Checking a proposed bound for a compass model in a field on a square with a triangular roof

Each site has a spin ½ with Pauli matrices X, Y, Z, and a string is a product of these. A bound on the lowest eigenvalue E₀ is claimed by adding the numbered lines. Is the proof sound, and is the claim true?
  (a) H = −2Z₁Z₂ − 3X₁X₄ − Y₁Y₅ − 3X₂X₃ − X₂X₅ − 3Z₃Z₄ − Y₁ − Y₂ − 2Y₃ − 2Y₄ − 2Y₅
    (1) −Y₁ ≥ −1
    (2) −2Z₁Z₂ − Y₂ − 3X₂X₃ ≥ −√14, as these anticommute
    (3) −2Y₃ ≥ −2
    (4) −3X₁X₄ − 3Z₃Z₄ − 2Y₄ ≥ −√22, as these anticommute
    (5) −X₂X₅ − 2Y₅ − Y₁Y₅ ≥ −√6, as these anticommute
    Claim: E₀ ≥ −3 − √6 − √14 − √22
  (b) H = −2Z₁Z₂ − Y₁Y₄ − 2X₁X₅ − X₂X₃ − 2Y₂Y₅ − Z₃Z₄ − 2Z₁ − 2Z₂ − Z₃ − Z₄ − Z₅
    (1) −2Z₁ − Y₁Y₄ ≥ −√5, as these anticommute
    (2) −2Z₂ − X₂X₃ ≥ −√5, as these anticommute
    (3) −2Z₁Z₂ − 2X₁X₅ − 2Y₂Y₅ ≥ −2, as when one string is ±1 the rest have mean 0
    (4) −Z₃ ≥ −1
    (5) −Z₄ ≥ −1
    (6) −Z₃Z₄ ≥ −1
    (7) −Z₅ ≥ −1
    Claim: E₀ ≥ −6 − 2√5

Proved bounds are rounded outwards (lower ones down, upper ones up). Percentages come from the rounded numbers as printed.

(a) Line by line:
(1) (−Y₁)² = 1, so the minimum is −1.
(2) (−2Z₁Z₂ − Y₂ − 3X₂X₃)² = 14, so the minimum is −√14.
(3) (−2Y₃)² = 4, so the minimum is −2.
(4) (−3X₁X₄ − 3Z₃Z₄ − 2Y₄)² = 22, so the minimum is −√22.
(5) Y₅ and Y₁Y₅ commute, and leave the cross term 2(−2Y₅)(−Y₁Y₅) = 4Y₁. The square is 6 + 4Y₁, so the minimum is −√10, not −√6.
The left sides add up to H. With line (5) corrected, the argument proves only E₀ ≥ −1 − √14 − 2 − √22 − √10 = −3 − √10 − √14 − √22 ≥ −14.5944, against the claimed −3 − √6 − √14 − √22 ≈ −13.8816.

For an upper bound, start from the state with Y₁ = Y₂ = Y₃ = Y₄ = Y₅ = 1. With c = cos θ and s = sin θ, U = exp(iθG/2) has U†PU = cP + i·sPG if P anticommutes with G. Apply U in turn for
  G = X₂Z₃, c₁ = 21/29, s₁ = 20/29
  G = Z₁X₄, c₂ = 4/5, s₂ = 3/5
  G = Z₃X₄, c₃ = 12/13, s₃ = −5/13
  G = X₁Z₂, c₄ = 15/17, s₄ = −8/17
Only products of the fixed strings have nonzero means in the starting state, so ⟨Z₁Z₂⟩ = −c₂s₄ = 32/85, ⟨X₁X₄⟩ = s₂ = 3/5, ⟨Y₁Y₅⟩ = ⟨Y₁⟩ = c₂c₄ = 12/17, ⟨X₂X₃⟩ = s₁c₃c₄ + s₂s₃s₄ = 4296/6409, ⟨X₂X₅⟩ = 0, ⟨Z₃Z₄⟩ = −c₂s₃ = 4/13, ⟨Y₂⟩ = c₁c₄ = 315/493, ⟨Y₃⟩ = c₁c₃ = 252/377, ⟨Y₄⟩ = c₂c₃ = 48/65, ⟨Y₅⟩ = 1. This gives ⟨H⟩ = −2·(32/85) − 3·(3/5) − 12/17 − 3·(4296/6409) − 3·(4/13) − 12/17 − 315/493 − 2·(252/377) − 2·(48/65) − 2 ≤ −12.3514. That does not contradict the claim.

On any set of mutually anticommuting strings P, Σ⟨P⟩² ≤ 1, because the operator Σ⟨P⟩P has the mean Σ⟨P⟩² and squares to that same number. These inequalities can be added with weights. The weighted sets
  2 × {Z₁Z₂, X₂X₃, Y₂}
  2 × {Z₁Z₂, X₁X₄, Y₁}
  5 × {X₂X₃, Z₃Z₄, Y₃}
  4 × {X₁X₄, Z₃Z₄, Y₄}
  3 × {X₂X₅, Y₅}
  2 × {Z₁Z₂, X₁X₄, Y₁Y₅}
add up to 6⟨Z₁Z₂⟩² + 8⟨X₁X₄⟩² + 2⟨Y₁Y₅⟩² + 7⟨X₂X₃⟩² + 3⟨X₂X₅⟩² + 9⟨Z₃Z₄⟩² + 2⟨Y₁⟩² + 2⟨Y₂⟩² + 5⟨Y₃⟩² + 4⟨Y₄⟩² + 3⟨Y₅⟩² ≤ 18. By Cauchy–Schwarz, with each squared coupling divided by its coefficient in that sum,
  ⟨H⟩² ≤ 18·(4/6 + 9/8 + 1/2 + 9/7 + 1/3 + 9/9 + 1/2 + 1/2 + 4/5 + 4/4 + 4/3) = 22791/140,
so E₀ ≥ −12.7591. The claim is true, though its proof was not sound.

Hence −12.7591 ≤ E₀ ≤ −12.3514, a gap of 3.3% of the trial energy's depth below the spectrum's mean (at 0). Numerically (uncertified) E₀ ≈ −12.6287, so the upper bound has 68% of the slack.

(b) Line by line:
(1) (−2Z₁ − Y₁Y₄)² = 5, so the minimum is −√5.
(2) (−2Z₂ − X₂X₃)² = 5, so the minimum is −√5.
(3) (−2Z₁Z₂ − 2X₁X₅ − 2Y₂Y₅)² = 12, so the minimum is −2√3, not −2. It is reached where no one string is ±1.
(4) (−Z₃)² = 1, so the minimum is −1.
(5) (−Z₄)² = 1, so the minimum is −1.
(6) (−Z₃Z₄)² = 1, so the minimum is −1.
(7) (−Z₅)² = 1, so the minimum is −1.
The left sides add up to H. With line (3) corrected, the argument proves only E₀ ≥ −√5 − √5 − 2√3 − 1 − 1 − 1 − 1 = −4 − 2√3 − 2√5 ≥ −11.9363, against the claimed −6 − 2√5 ≈ −10.4721.

For an upper bound, take these blocks side by side (unnormalized, with Z = 1 on ↑):
  5|↑↑↑⟩ − |↑↓↓⟩ + |↓↑↓⟩ on sites 1, 2 and 5, with ⟨Y₁⟩ = ⟨X₂⟩ = 0, ⟨Z₁⟩ = ⟨Z₂⟩ = 25/27, ⟨Z₅⟩ = ⟨Z₁Z₂⟩ = 23/27, ⟨X₁X₅⟩ = ⟨Y₂Y₅⟩ = 10/27
  |↑↑⟩ on sites 3 and 4, with ⟨X₃⟩ = ⟨Y₄⟩ = 0, ⟨Z₃⟩ = ⟨Z₄⟩ = ⟨Z₃Z₄⟩ = 1
A term's mean is the product of its parts' means in the blocks. This gives ⟨H⟩ = −2·(23/27) − 2·(10/27) − 2·(10/27) − 1 − 2·(25/27) − 2·(25/27) − 1 − 1 − 23/27 = −290/27 ≤ −10.7407. That is below the claimed bound, so the claim is false.

Hence −11.9363 ≤ E₀ ≤ −10.7407, a gap of 11% of the trial energy's depth below the spectrum's mean (at 0). Numerically E₀ ≈ −10.9069, so the lower bound has 86% of the slack.